Temple and Schur bounds for Ni₆ as a ring of 6 with second-neighbour bonds

All 6 sites are Ni²⁺ (s = 1). H = Σ J Sᵢ·Sⱼ over 12 bonds (model values, cm⁻¹):
J = 4 on 1–2, 1–5, 1–6, 2–3, 2–6, 3–4, 3–5, 4–5, 4–6, 5–6
J = 3 on 1–3, 2–4
Bound E(S), the lowest energy of total spin S, and find the ground state's spin.

Bounds are rounded outwards (lower ones down, upper ones up), and the squared elements w and the terms of Schur's sum are rounded up. Errors and differences come from the printed numbers.

With S(…) summing spins, H is H₀ = 4 S(1,4)·S(3,6) + 4 S(1,3,4,6)·S(2,5) plus V = −S₁·S₃ − S₂·S₄. If S(1,4), S(3,6), S(1,3,4,6) and S(2,5) have spins a, b, c and d, H₀ has Kambe's levels ε = −2 a(a+1) − 2 b(b+1) − 2 d(d+1) + 2 S(S+1). Piece by piece,
  −S₁·S₃ ≥ −1×1 = −1
  −S₂·S₄ ≥ −1×1 = −1
So V ≥ −1 − 1 = −2.

By Weyl, a sector's nth level is at least its nth ε − 2; ρ is this bound for n = 2. Its first Kambe state has ⟨H⟩ = η ≥ E, where each bond of V adds J × projection factors × the dot product of the groups it joins. V's squared elements w to other states follow from 6j symbols, and only nonzero ones are listed. Temple gives E ≥ η − Σw/(ρ − η) if η < ρ. The Schur complement gives E ≥ L if L < ρ and Σ w/(ε − 2 − L) ≤ η − L.

S = 0, 15 multiplets: (a, b, c, d) = (2, 2, 2, 2) at ε = −36, (2, 2, 1, 1) at −28, (1, 2, 2, 2) at −28, (2, 1, 2, 2) at −28, …
  η = −36 − 1×(1/2)×(1/2)×(−3) − 1×(1/2)×(1/4)×(−6) = −34.5, and ρ = −30.
  To (2, 2, 1, 1) at −28: w = 7/16 = 0.4375
  To (1, 2, 2, 2) at −28: w = (−1 − 1)²×7/16 = 1.75
  To (2, 1, 2, 2) at −28: w = 7/16 = 0.4375
  To (1, 2, 1, 1) at −20: w < 0.14584
  To (1, 1, 2, 2) at −20: w < 0.14584
  Temple: E ≥ −34.5 − 2.91668/4.5 ≥ −35.149.
  Schur: L = −35.043 works, as 0.4375/5.043 + 1.75/5.043 + 0.4375/5.043 + 0.14584/13.043 + 0.14584/13.043 ≤ 0.08676 + 0.34702 + 0.08676 + 0.01119 + 0.01119 = 0.54292 ≤ 0.543.

S = 1, 36 multiplets: (a, b, c, d) = (2, 2, 1, 2) at ε = −32, (2, 2, 2, 2) at −32, (2, 2, 3, 2) at −32, (2, 2, 0, 1) at −24, …
  η = −32 − 1×(1/2)×(1/2)×(−5) − 1×(1/2)×(1/4)×(−3) = −30.375. The lowest ε is degenerate, so Weyl's E ≥ −34 stands.

Diagonalization certifies −34.87508 ≤ E(0) ≤ −34.87507. Errors from that upper end, relative to η − E ≈ −34.5 + 34.87507 = 0.37507, with Schur and Ritz keeping the lowest Kambe states exactly:
  Weyl: ≥ −38 (833%)
  Temple: ≥ −35.149 (73%)
  1 state: ≥ −35.043 (45%), ≤ −34.5 (100%)
  4 states: ≥ −34.888 (3.4%), ≤ −34.830 (12%)
  7 states: ≥ −34.8812 (1.6%), ≤ −34.842 (8.8%)
  10 states: ≥ −34.87513 (0.016%), ≤ −34.87446 (0.16%)
Second-order perturbation theory, −34.5 − 0.4375/8 − 1.75/8 − 0.4375/8 − 0.14584/16 − 0.14584/16 ≈ −34.846, is too high by 7.8% of η − E.

For other spins Weyl gives E(2) ≥ −26 from (2, 2, 0, 2), E(3) ≥ −14 from (2, 2, 1, 2), E(4) ≥ 2 from (2, 2, 2, 2), and no less for the rest. So S = 0 is lowest, by between −34 + 34.87507 = 0.87507 and −30.375 + 34.87508 = 4.50008 cm⁻¹.